Exactly solvable pieces for the spin-2 Heisenberg model on the bilayer honeycomb lattice, J = (1, 2/3)

Spins 2 sit on the infinite bilayer honeycomb lattice. Its 2D cell has four sites (A1 to A4), and A2(−1,0) is A2 shifted by (−1,0) cells. Each cell's eight bonds form two symmetry classes:
class 1, J₁ = 1: A1–A2, A1–A2(−1,0), A1–A2(0,−1), A3–A4, A3–A4(1,0), A3–A4(0,1) (in a layer, making separate nets)
class 2, J₂ = 2/3: A1–A4, A2–A3 (rungs, making dimers)
H = Σ J Sᵢ·Sⱼ counts each bond once, with ħ = 1. Bound the ground-state energy per site, e.

Decimal bounds are rounded outwards (lower ones down, upper ones up). Gaps and percentages come from the printed numbers.

Let cₖ be the mean of ⟨S·S⟩ over class k. The classes have 3/2 and 1/2 bonds per site, so e = (3/2)c₁ + (1/3)c₂. An operator inequality on a small piece, averaged over its symmetry copies, constrains c₁ and c₂ in any state. Minimizing e under such constraints gives a lower bound. A piece's sites are numbered as listed, and a sum of spins shares its letter with its quantum number.

Single bonds allow −6 ≤ c₁, c₂ ≤ 4, so e ≥ −11, with the optimum c = (−6, −6).

Stars.
(a) On the three-arm star {A1, A2, A2(−1,0), A2(0,−1)}, K = S₂+S₃+S₄ and T = S₁+K give S₁·K = (1/2)T(T+1) − (1/2)K(K+1) − 3, with minimum −14 at (K, T) = (6, 4) (next −12 at (5, 3), then −10 at (4, 2)). Its three bonds of class 1 give 3c₁ ≥ −14, which the last optimum's −18 violates.
(b) On the four-arm star {A1, A2, A4, A2(−1,0), A2(0,−1)}, K = S₂+S₃+S₄+S₅ and T = S₁+K give S₁·K = (1/2)T(T+1) − (1/2)K(K+1) − 3, with minimum −18 at (K, T) = (8, 6) (next −16 at (7, 5), then −14 at (6, 4)). Its bonds 1–2, 1–4, 1–5 (class 1) and 1–3 (class 2) give 3c₁ + c₂ ≥ −18, which the last optimum's −24 violates.
By (a) and (b), e = (1/6)(3c₁) + (1/3)(3c₁ + c₂) ≥ −7/3 − 6 = −25/3, now at c = (−14/3, −4).

Complete multipartite pieces.
(c) On the square {A1, A3, A2, A4} (opposite corners first), K = S₁+S₂, L = S₃+S₄ and T = K+L give K·L = (1/2)T(T+1) − (1/2)L(L+1) − (1/2)K(K+1), with minimum −20 at (K, L, T) = (4, 4, 0) (next −19 at (4, 4, 1)). Its bonds 1–3, 2–4 (class 1) and 1–4, 2–3 (class 2) give 2c₁ + 2c₂ ≥ −20, which the last optimum's −52/3 satisfies.
They gain nothing, as c = (−14/3, −4) still satisfies the one inequality kept for these pieces.

Trial states give upper bounds.
Put A2 and A4 down and A1 and A3 up in every cell. Then 6 of 6 and 2 of 2 bonds are antiparallel, so c = (−4, −4) and e ≤ −22/3 < −7.3333.
On each antiparallel bond, with i up and j down, now apply exp(−2iθ SˣᵢSʸⱼ), and write s = sin θ, u = cos θ. These gates commute, and a partner of spin S shortens a site's mean spin by u^(2S). Summing 2S over a site's partners gives m = 16. With g = uᵐ⁻¹, a gated bond's ⟨S·S⟩ is multiplied by gᵢgⱼ + s(gᵢ + gⱼ):
  c₁ = −4u³⁰ − 8su¹⁵
  c₂ = −4u³⁰ − 8su¹⁵
At s = 0.06, c ≈ (−4.25655, −4.25655) and e ≤ −7.8036.

Each row keeps the pieces above it, except in the last column. Gaps run from the exact fractions above to the −7.8036 of the gated state, relative to its magnitude.
pieces added | inequalities kept for these pieces (the strongest for each left side) | e ≥ | gap | e ≥ from these and single bonds
single bonds | 4 | −11.0000 | 41% | −11.0000
stars | 4 | −8.3334 | 6.8% | −8.3334
complete multipartite pieces | 1 | −8.3334 | 6.8% | −10.3334
The last column also rests on:
  for complete multipartite pieces, e = (7/6)c₁ + (1/6)(2c₁ + 2c₂) ≥ −7 − 10/3 = −31/3
Of the inequalities kept in all rows together, two aren't printed above, as no bound in the table needs them.

So −8.3334 ≤ e ≤ −7.8036. The gated state leaves slack 1.2304 in (a) and 0.9738 in (b). Multiplied by 1/6 and 1/3, that is 39% and 61% of the gap of 0.5298. With e ≤ −7.8036, the inequalities above force −4.667 ≤ c₁ ≤ −3.869; c₂ ≤ −2.410.

Varying J₂ alone needs no new inequality. The bound is then a broken line:
J₂ | optimal c | e ≥
0 to 1 | (−14/3, −4) | −7 − 2J₂
1 to 2 | (−4, −6) | −6 − 3J₂